Bounds on the strength of the ²A₁ → ²B₁ line of SiN

SiN has a bond of 1.57 Å, with z pointing from Si to N. Ĥ is the Coulomb Hamiltonian of 9 electrons (12 more are frozen) in 8 orbitals: 5σ² 6σ² 2π⁴ 7σ¹ of Hartree–Fock (ROHF) in cc-pVTZ, and the 3 virtual combinations closest to the STO-3G space. Its rounded integrals define a finite-basis problem, not the continuum one. Energies are in mEh, with totals counted from E(ROHF) = −343.286 Eh. The spin-averaged Fock levels are 5σ −1035 (75% on N), 6σ −493 (91% on Si), 2π −409 (76% on N), 7σ −236 (87% on N), 3π 197 (76% on Si) and 8σ 591 (71% on Si). Percentages are uncertified weights of orbitals on atoms and, below, of vectors in excitations i → a of the ROHF determinant (only the largest are listed). The active orbitals are then relaxed to minimize the mean energy of the two states below (CASSCF), and keep their names.

ψ₀ is the lowest of 616 ²A₁ states and ψ₁ the lowest of 588 ²B₁ states (in C₂v), ω above it. In the full point group, either may be one component of a degenerate level. Bound T = |⟨ψ₁|Σx|ψ₀⟩|, with the sum over electrons, in bohr, and this component's oscillator strength f = ⅔ωT² (ω in Eh), given sharp floors under the next level of each symmetry. The trial pairs φ₀, φ₁ start from the determinant with ROHF's occupations and its best combination of single excitations (rank 0/1), and are improved by the Ritz method in their Krylov spaces. Bounds are rounded outwards. Widths are taken from the printed bounds; other table entries, intermediate steps and diagnostics use unrounded values.

As an exception, the bounds on f come from the printed ones on T and ω. The sines s₀ and s₁ and the margin e are rounded up.

ψ₁ is 91% 2π → 7σ. The second levels, rounded down and proved by untimed Cholesky factorizations, are β = 15 for ²A₁ (66% 6σ → 7σ) and 161 for ²B₁ (92% 2π² → 7σ 3π). Filling the highest eigenvalues of x in these orbitals, 1.28, 0.72, 0, 0 and 0, with 9 electrons gives ‖Σx‖ ≤ 4.1.

A trial state with mean energy E and spread σ is within an angle tan θ ≤ σ/(β − E) of its target; call the resulting sines s₀ and s₁. Let t = |⟨φ₁|Σx|φ₀⟩|, and let Δ_j = √(‖Σx φ_j‖² − t²) be the size of whatever else the operator makes of φ_j. Splitting each ψ along and across its φ, Cauchy–Schwarz puts T within e = s₁Δ₀ + s₀Δ₁ + s₀s₁‖Σx‖ of t cos θ₀ cos θ₁.

At Krylov 12, tan θ₀ ≤ 8.877/(15 + 119.635) and tan θ₁ ≤ 1.715/(161 + 100.398), so s₀ = 0.0658 and s₁ = 0.00657. There t = 0.3111, Δ₀ = 1.41 (82% 6σ → 3π and 5.1% 2π → 8σ) and Δ₁ = 1.59 (65% 6σ 2π → 7σ 3π and 21% 5σ → 7σ). So e = 0.00657×1.41 + 0.0658×1.59 + 0.0658×0.00657×4.1 ≈ 0.116, and T lies between 0.9978×0.3111 − e and 0.3111 + e, in [0.19, 0.43]. Temple's corrections σ²/(β − E) are 0.585 and 0.0113, which put ω in [19.22, 19.83] about E₁ − E₀ = 19.238.
trial pair | dimensions | ms | t | Δ₀ | Δ₁ | s₀ | s₁ | T | ω | f
rank 0/1 | 1/8 | 0.4 | 0.1971 | 1.53 | 1.75 | 1.00 | 0.914 | [0, 7.1] | [−840, 34178] | ≤ 1200
Krylov 2 | 2/2 | 2 | 0.2153 | 1.47 | 1.67 | 0.888 | 0.531 | [0, 4.5] | [−91, 386] | ≤ 5.3
Krylov 4 | 4/4 | 3 | 0.2373 | 1.43 | 1.61 | 0.527 | 0.202 | [0, 1.9] | [0, 60] | ≤ 0.15
Krylov 6 | 6/6 | 5 | 0.2668 | 1.42 | 1.59 | 0.384 | 0.0851 | [0, 1.2] | [13, 39] | [0, 0.038]
Krylov 8 | 8/8 | 6 | 0.2891 | 1.42 | 1.60 | 0.231 | 0.0301 | [0, 0.73] | [17.7, 25.5] | [0, 0.0091]
Krylov 12 | 12/12 | 8 | 0.3111 | 1.41 | 1.59 | 0.0658 | 0.00657 | [0.19, 0.43] | [19.22, 19.83] | [0.0004, 0.0025]
Krylov 16 | 16/16 | 11 | 0.3120 | 1.41 | 1.59 | 0.0144 | 0.000585 | [0.288, 0.336] | [19.346, 19.375] | [0.00106, 0.00146]
Krylov 24 | 24/24 | 16 | 0.3110 | 1.41 | 1.59 | 0.000161 | 6.18×10⁻⁶ | [0.31070, 0.31124] | [19.349, 19.350] | [0.001245, 0.001250]

At Krylov 24, 97% of e comes from the lower state's angle alone; the upper state is 261 below its β, and the lower one 135. T's interval, of first order in the errors, is 0.17% of its middle wide, while ω's, of second order, is 0.0052%. This space has no diffuse or outer correlating orbitals, so the real line can lie far from the model's.